Bounds on the charge gap of a C₁₀H₁₀ non-Kekulé diradical with one octagon in the Hubbard model

The molecule is C₁₀H₁₀, with the SMILES [CH2]C1=CC=CC([CH2])=CC=C1. Its 10 carbons, numbered in that order, have one π orbital each, and the 10 bonds are 1–2–…–7, 8–9–10, 2–10 and 6–8. The Hamiltonian is H = −t Σ hᵢⱼ + U Σ nᵢ↑nᵢ↓, where hᵢⱼ = Σσ (c†ᵢσ cⱼσ + h.c.) hops along a bond. Here t = 1 and U = 8, so energies are in units of t.

E(N) is the lowest energy of this finite lattice model with N π electrons and any spin. We bound Δ = E(11) + E(9) − 2E(10), the model's ionization energy less its electron affinity.

Bounds are rounded outwards (lower ones down, upper ones up). Differences and percentages come from the printed numbers.

The Hückel levels are ±2.136, ±1.732, ±1.414, ±0.662 and 0 (twice), so 10 free electrons leave an open shell, with two in the two orbitals at 0. The graph is bipartite, so particle–hole symmetry gives E(11) = E(9) + 8.

energy | N = 9 | N = 10 | N = 11 | second difference
free electrons | −11.888 | −11.888 | −11.888 | 0.000
least interaction energy | 0 | 0 | 8 | 8
best determinant found (upper bounds) | −3.485 | −2.453 | 4.515 | 5.936
Lanczos vector (upper bounds) | −4.722 | −3.169 | 3.278 | 4.894

The Lanczos vectors have spins 1/2, 1 and 1/2. To prove Δ > 0, lower bounds on E(9) and E(11) must add up to more than 2×(−3.169) = −6.338. For each N we minimize ⟨H⟩ over moments for which ⟨A†B⟩ is a positive semidefinite matrix and ⟨A†(Σnᵢ − N)⟩ = 0, averaging over the four permutations of the atoms that preserve H, and verify the dual solution in interval arithmetic. For N = 9 and 11 every multiplet has a member with total Sᶻ = ½, so that is fixed too. Rung 0 draws A and B from 1, cᵢσ, nᵢ, nᵢ↑nᵢ↓, cᵢ↑cᵢ↓ and the spins Sᵢ, and each later rung adds a family, all together with adjoints, spin-rotated images and i ↔ j.

rung | added | most moments | seconds | E(9) ≥ | E(10) ≥ | E(11) ≥ | Δ ≥ | Δ ≤
0 | – | 202 | 0.4 | −11.889 | −11.889 | −3.889 | −9.440 | 22.334
1 | nᵢ↓cᵢ↑ on the 10 atoms | 286 | 0.5 | −6.416 | −4.257 | 1.584 | 1.506 | 7.070
2 | Sᶻᵢcⱼ↑ + S⁻ᵢcⱼ↓ on the 10 bonds | 564 | 1.3 | −5.629 | −3.650 | 2.371 | 3.080 | 5.856
3 | Sᶻᵢcₖ↑ + S⁻ᵢcₖ↓ on the 12 pairs i, k two bonds apart | 1120 | 5.8 | −5.414 | −3.384 | 2.586 | 3.510 | 5.324
4 | nᵢcⱼ↑ on the 10 bonds | 1697 | 19 | −5.279 | −3.376 | 2.721 | 3.780 | 5.308
5 | Sᶻᵢ(nⱼ↓ − ½)cⱼ↑ + S⁻ᵢ(nⱼ↑ − ½)cⱼ↓ on the 10 bonds | 2423 | 40 | −5.136 | −3.277 | 2.864 | 4.066 | 5.110
6 | c†c and cc on all 45 pairs (the D, Q and G conditions) | 4064 | 183 | −5.056 | −3.272 | 2.944 | 4.226 | 5.100
7 | three-site density matrices, ρ ⪰ 0 on the 12 connected triples | 4278 | 213 | −4.990 | −3.263 | 3.010 | 4.358 | 5.082

Rung 1 is the first to prove Δ > 0. By the last, 10 electrons are favoured over both 9 and 11 for every chemical potential between −3.169 + 4.990 = 1.821 and 3.010 + 3.169 = 6.179. Rung 2 shows that the determinants' 5.936 is too high. The last brackets on the three energies are 0.268, 0.094 and 0.268 wide, which makes that on Δ 0.724 wide, or 15% of the trial states' |Δ|.

Rung 5 gives these bounds when it is told less about the sector.

rung 5 with | E(9) ≥ | E(10) ≥ | E(11) ≥ | Δ ≥ | Δ ≤
no condition on Sᶻ | −5.148 | −3.277 | 2.852 | 4.042 | 5.110
only ⟨Σnᵢ⟩ = N | −5.148 | −3.277 | 2.852 | 4.042 | 5.110

These are some of the last rung's uncertified moments, with the symmetry-averaged trial states' in brackets.

moment | N = 9 | N = 10 | N = 11
⟨n₁⟩ | 0.954 (0.931) | 1.000 (1.000) | 1.046 (1.069)
⟨n₂⟩ | 0.874 (0.864) | 1.000 (1.000) | 1.126 (1.136)
⟨n₃⟩ | 0.886 (0.900) | 1.000 (1.000) | 1.114 (1.100)
⟨n₄⟩ | 0.901 (0.905) | 1.000 (1.000) | 1.099 (1.095)
Σ⟨nᵢ↑nᵢ↓⟩ | 0.305 (0.291) | 0.364 (0.353) | 1.305 (1.291)

For other values of U rung 5 gives:

U | E(9) | E(10) | E(11) | Δ ≥ | trial Δ | Δ ≤
1 | [−10.151, −10.076] | [−9.826, −9.742] | [−9.151, −9.076] | 0.182 | 0.332 | 0.500
2 | [−8.810, −8.627] | [−8.120, −7.977] | [−6.810, −6.627] | 0.334 | 0.700 | 0.986
4 | [−6.969, −6.632] | [−5.688, −5.508] | [−2.969, −2.632] | 1.078 | 1.752 | 2.112
16 | [−3.761, −3.465] | [−1.707, −1.653] | [12.239, 12.535] | 11.784 | 12.376 | 12.484